Bounds on the magnetization curve of the spin-1/2 Heisenberg antiferromagnet on a modulated body-centred cubic lattice, J = (1, 1/4, 1/3)

Spins 1/2 sit on an infinite body-centred cubic lattice with a periodic pattern of couplings. Its 3D cell has two sites (A1, A2), and A2(0,0,1) is A2 shifted by (0,0,1) cells. Each cell's eight bonds form three symmetry classes:
class 1, J₁ = 1: A1–A2, A1–A2(0,0,1) (making chains)
class 2, J₂ = 1/4: A1–A2(1,1,0), A1–A2(1,1,1) (making chains)
class 3, J₃ = 1/3: A1–A1(1,0,0), A1–A1(0,1,0), A2–A2(1,0,0), A2–A2(0,1,0) (making sheets)
H = Σ J Sᵢ·Sⱼ − h Σ Sᶻᵢ counts each bond once, with ħ = 1. Bound the ground-state energy per site e at every h ≥ 0, and the field h* at which all spins become polarized.

Decimal bounds and ranges are rounded outwards (lower ends down, upper ends up). Gaps and the trial energy's size come from the rounded bounds.

Let c₁, c₂, c₃ be the mean of ⟨S·S⟩ over each class, and m that of ⟨Sᶻ⟩. Then e = c₁ + (1/4)c₂ + (2/3)c₃ − hm. A piece with total spin T has Tᶻ ≤ T, so any rising line under its levels, plotted against T, is an operator inequality in Tᶻ. Averaged over the piece's symmetry copies, it holds for these means in any state. S₁, S₂, … are a piece's spins as listed, and a sum of spins shares its letter with its quantum number.

The bond A1–A2 has levels −3/4, 1/4 at T = 0, 1, so c₁ ≥ max[−3/4, 2m − 3/4].
The bond A1–A2(1,1,0) likewise gives c₂ ≥ max[−3/4, 2m − 3/4].
The bond A1–A1(1,0,0) likewise gives c₃ ≥ max[−3/4, 2m − 3/4].
(a) On the eight-arm star {A1, A2, A1(1,0,0), A1(−1,0,0), A1(0,1,0), A1(0,−1,0), A2(0,0,1), A2(1,1,0), A2(1,1,1)}, K = S₂+…+S₉ and T = S₁+K give S₁·K = (1/2)T(T+1) − (1/2)K(K+1) − 3/8. Its lowest level for each T is −1, −3/2, −2, −5/2, 2 at T = 1/2, 3/2, 5/2, 7/2, 9/2, and Tᶻ averages to 9m. So
  2c₁ + 2c₂ + 4c₃ ≥ max[−5/2, (81/2)m − 73/4].
(b) On the four-arm star {A1, A2, A1(1,0,0), A1(−1,0,0), A2(0,0,1)}, K = S₂+S₃+S₄+S₅ and T = S₁+K give S₁·K = (1/2)T(T+1) − (1/2)K(K+1) − 3/8. Its lowest level for each T is −1, −3/2, 1 at T = 1/2, 3/2, 5/2, and Tᶻ averages to 5m. So
  2c₁ + 2c₃ ≥ max[−3/2, (25/2)m − 21/4].
(c) On the three-arm star {A1, A2, A2(0,0,1), A2(1,1,0)}, K = S₂+S₃+S₄ and T = S₁+K give S₁·K = (1/2)T(T+1) − (1/2)K(K+1) − 3/8. Its lowest level for each T is −3/4, −5/4, 3/4 at T = 0, 1, 2, and Tᶻ averages to 4m. So
  2c₁ + c₂ ≥ max[−5/4, 8m − 13/4].
(d) On the complete bipartite graph of 2 + 3 sites {A1, A2(1,0,0), A2, A1(1,0,0), A1(0,−1,0)}, K = S₁+S₂, L = S₃+S₄+S₅ and T = K+L give K·L = (1/2)T(T+1) − (1/2)L(L+1) − (1/2)K(K+1). Its lowest level for each T is −5/2, −1, 3/2 at T = 1/2, 3/2, 5/2, and Tᶻ averages to 5m. So
  2c₁ + c₂ + 3c₃ ≥ max[−5/2, (15/2)m − 13/4, (25/2)m − 19/4].

Minimizing e under these, with c₁ ≤ 1/4, c₂ ≤ 1/4, c₃ ≤ 1/4 and |m| ≤ 1/2, gives a broken line:
h | optimal c₁, c₂, c₃ | optimal m | e ≥
0 to 7/6 | −1/2, −1/4, −1/4 | 1/8 | −35/48 − (1/8)h
7/6 to 29/12 | −5/12, −1/6, −1/3 | 1/6 | −49/72 − (1/6)h
29/12 to 17/6 | −23/60, −23/60, −29/120 | 11/60 | −461/720 − (11/60)h
17/6 to 23/6 | −7/36, −7/36, −7/36 | 5/18 | −161/432 − (5/18)h
above 23/6 | 1/4, 1/4, 1/4 | 1/2 | 23/48 − (1/2)h
As e is concave in h, and its slope is at least −1/2, only the corners need proof, each by a positive combination of the inequalities:
  h = 0: e = (1/18)(c₁ + c₂ + 2c₃) + (5/9)(c₁ + c₃) + (7/36)(2c₁ + c₂) ≥ −5/72 − 5/12 − 35/144 = −35/48
  h = 7/6: e = (7/12)(c₁ − 2m) + (1/4)(c₁ + c₂ + 2c₃) + (1/6)(c₁ + c₃) ≥ −7/16 − 5/16 − 1/8 = −7/8
  h = 29/12: e = (7/12)(c₁ − 2m) + (1/12)(c₁ + c₂ + 2c₃) + (1/12)(4c₁ + 2c₂ + 6c₃ − 15m) ≥ −7/16 − 5/48 − 13/24 = −13/12
  h = 17/6: e = (5/9)(c₁ − 2m) + (1/36)(c₂ − 2m) + (1/9)(4c₁ + 2c₂ + 6c₃ − 15m) ≥ −5/12 − 1/48 − 13/18 = −167/144
  h = 23/6: e = (c₁ − 2m) + (1/4)(c₂ − 2m) + (2/3)(c₃ − 2m) ≥ −3/4 − 3/16 − 1/2 = −23/16

Trial states give upper bounds. In the cone state the spins have azimuth 0° at A1, 180° at A2, advancing by 180°, 180° and 0° per cell along the axes, and one polar angle θ. So e ≤ −(23/48) sin²θ + (23/48) cos²θ − (1/2)h cos θ, which is least at cos θ = (6/23)h, up to 1.
State 1 has all spins up: c₁ = 1/4, c₂ = 1/4, c₃ = 1/4 and m = 1/2, so e ≤ 23/48 − (1/2)h.

The pieces are added one at a time below. Gaps are relative to 0.479, the size of the trial energy at h = 0. The last column is what the inequalities allow once e is at most the trial energy, before that is rounded.
h | e ≥ from bonds | with (a) | with (b) | with (c) | with (d) | e ≤ | gap | m over its saturated value
0 | −1.438 | −0.938 | −0.875 | −0.730 | −0.730 | −0.479 (cone) | 52% | ≤ 0.49
1 | −1.438 | −0.938 | −0.875 | −0.855 | −0.855 | −0.544 (cone) | 65% | ≤ 0.64
2 | −1.438 | −1.037 | −1.037 | −1.037 | −1.014 | −0.740 (cone) | 57% | 0.01 to 0.77
3 | −1.438 | −1.256 | −1.256 | −1.256 | −1.207 | −1.066 (cone) | 29% | 0.22 to 0.90

Above h = 23/6 the lower bound equals the polarized state's energy, so h* ≤ 23/6 < 3.834. The cone is lower than that state up to h = 23/6. So h* = 23/6 exactly.